Anharmonic zero-point energy of PO₂

In dimensionless normal coordinates q ∈ ℝ³, without rotational and Coriolis terms, model PO₂ by H = Σωᵢ(pᵢ² + qᵢ²)/2 + V₃ + V₄ + 0.04Σqᵢ⁶, with pᵢ = −i∂ᵢ. In cm⁻¹, ω₁ = 1330 (O–P stretch), ω₂ = 1078 (O–P stretch) and ω₃ = 390 (bend), and

V₃ = −166q₁²q₂ + 21q₁²q₃ − 38q₂³ − 13q₂²q₃ + 31q₂q₃² − 4.2q₃³,
V₄ = 2.8q₁⁴ + 13q₁²q₂² − 10q₁²q₃² + 1.5q₂⁴ − 6q₂²q₃² + 0.35q₃⁴.

These are the leading terms, rounded, of a fit to B3LYP/def2-TZVPP gradients, and the sextic wall is added by hand. Bound the lowest eigenvalue E. All claims are about this model, not about experiment.

Bounds, including any figure marked "at least", are rounded outwards (lower ones down, upper ones up), and the threshold for t is rounded up. Widths and percentages come from the printed numbers.

The wall is needed. Without it, the potential along q = t(0, 1, 1) is 734t² − 24.2t³ − 4.15t⁴, negative beyond t = 10.7, so a wave packet moved out there has arbitrarily low energy.

The harmonic ground state has energy 1399, plus ¾(2.8 + 1.5 + 0.35) + ¼(13 − 10 − 6) = 2.7375 from V₄ and 0.225 from the wall. So E ≤ 1401.9625. At second order, V₃'s mean slopes lower this by 124.5²/2156 + 2.3²/780 = 7.196, and its three-quantum states by 2.371 (1.843 from q₁²q₂). The result, 1392.396, is no bound.

For polynomials Wᵢ(q), ‖(∂ᵢ + Wᵢ)ψ‖² ≥ 0 says that pᵢ² ≥ ∂ᵢWᵢ − Wᵢ². So E ≥ L if the potential plus Σωᵢ(∂ᵢWᵢ − Wᵢ²)/2 − L is a sum of squares. A semidefinite program finds W and Gram matrices of sizes 13 and 7, which are then made exact and checked. The slack is the distance from L to the best upper bound, 1392.455, relative to the 9.51 by which the harmonic state lies above that.

terms in Wᵢ | coefficients | L | slack | time
linear | 7 | 832.0 | 5890% | 100 ms
linear, and qᵢ², qᵢ³ | 12 | 1258.0 | 1410% | 80 ms
any quadratic (without qᵢ³) | 17 | 1298.9 | 984% | 100 ms
cubic in qᵢ and one other mode | 30 | 1391.88 | 6.0% | 90 ms
any cubic | 33 | 1391.90 | 5.8% | 100 ms

Ritz's method gives E ≤ 1394.82 with up to 2 quanta (10 states), 1392.464 with up to 4 quanta (35 states) and 1392.455 with up to 6 quanta (84 states). Up to 14 quanta change none of these digits.

The last certificate's largest terms are

W₁ ≈ 0.999q₁ − 0.091q₁q₂ + 0.013q₁q₃ − 0.003q₁q₃² + 0.001q₁³
W₂ ≈ 0.997q₂ − 0.085 − 0.041q₁² − 0.035q₂² + 0.016q₃²
W₃ ≈ 0.996q₃ + 0.035q₂q₃ − 0.014q₁²q₃ − 0.011q₃² + 0.011q₁²

To first order, −166q₁²q₂ calls for 2·(−166)/3738 = −0.089 as the coefficient of q₁q₂ in W₁; the optimum has −0.091. The dual program is a relaxation: it minimizes the energy over moments of q that obey just these inequalities. The next table gives the fall in L when one Wᵢ alone is kept linear, and uncertified moments for linear W / cubic W / the best Ritz state.

mode | loss | ⟨q⟩ | ⟨q²⟩ | ⟨q⁴⟩
1 (1330) | 200 | 0 | 0.953 / 0.507 / 0.507 | 52.68 / 0.68 / 0.77
2 (1078) | 66 | 0.055 / 0.116 / 0.116 | 0.701 / 0.520 / 0.519 | 28.26 / 0.75 / 0.82
3 (390) | 4.6 | −0.034 / 0.006 / 0.006 | 1.035 / 0.506 / 0.505 | 60.03 / 0.77 / 0.77

Of the first row's slack, the second row (one-mode terms) removes 76%, and the fourth (those and pairs of modes) 99.90%. For this model of PO₂, 1391.90 ≤ E ≤ 1392.455, a width of 0.040% of E. The harmonic value 1399 is too high by at least 6.5, and the second-order one is not excluded. With the wall raised from 0.04, the same methods give [1392.42, 1392.94] (width 0.52) at 0.12 and [1393.5, 1394.7] (width 1.2) at 0.4.

Gaps and ratios use the printed bounds unless stated. Intermediate decimals and uncertified values are each rounded from full precision, but the second-order result uses the printed terms. The final lower bound is the row 'any cubic', and needs its whole certificate, not just the terms printed.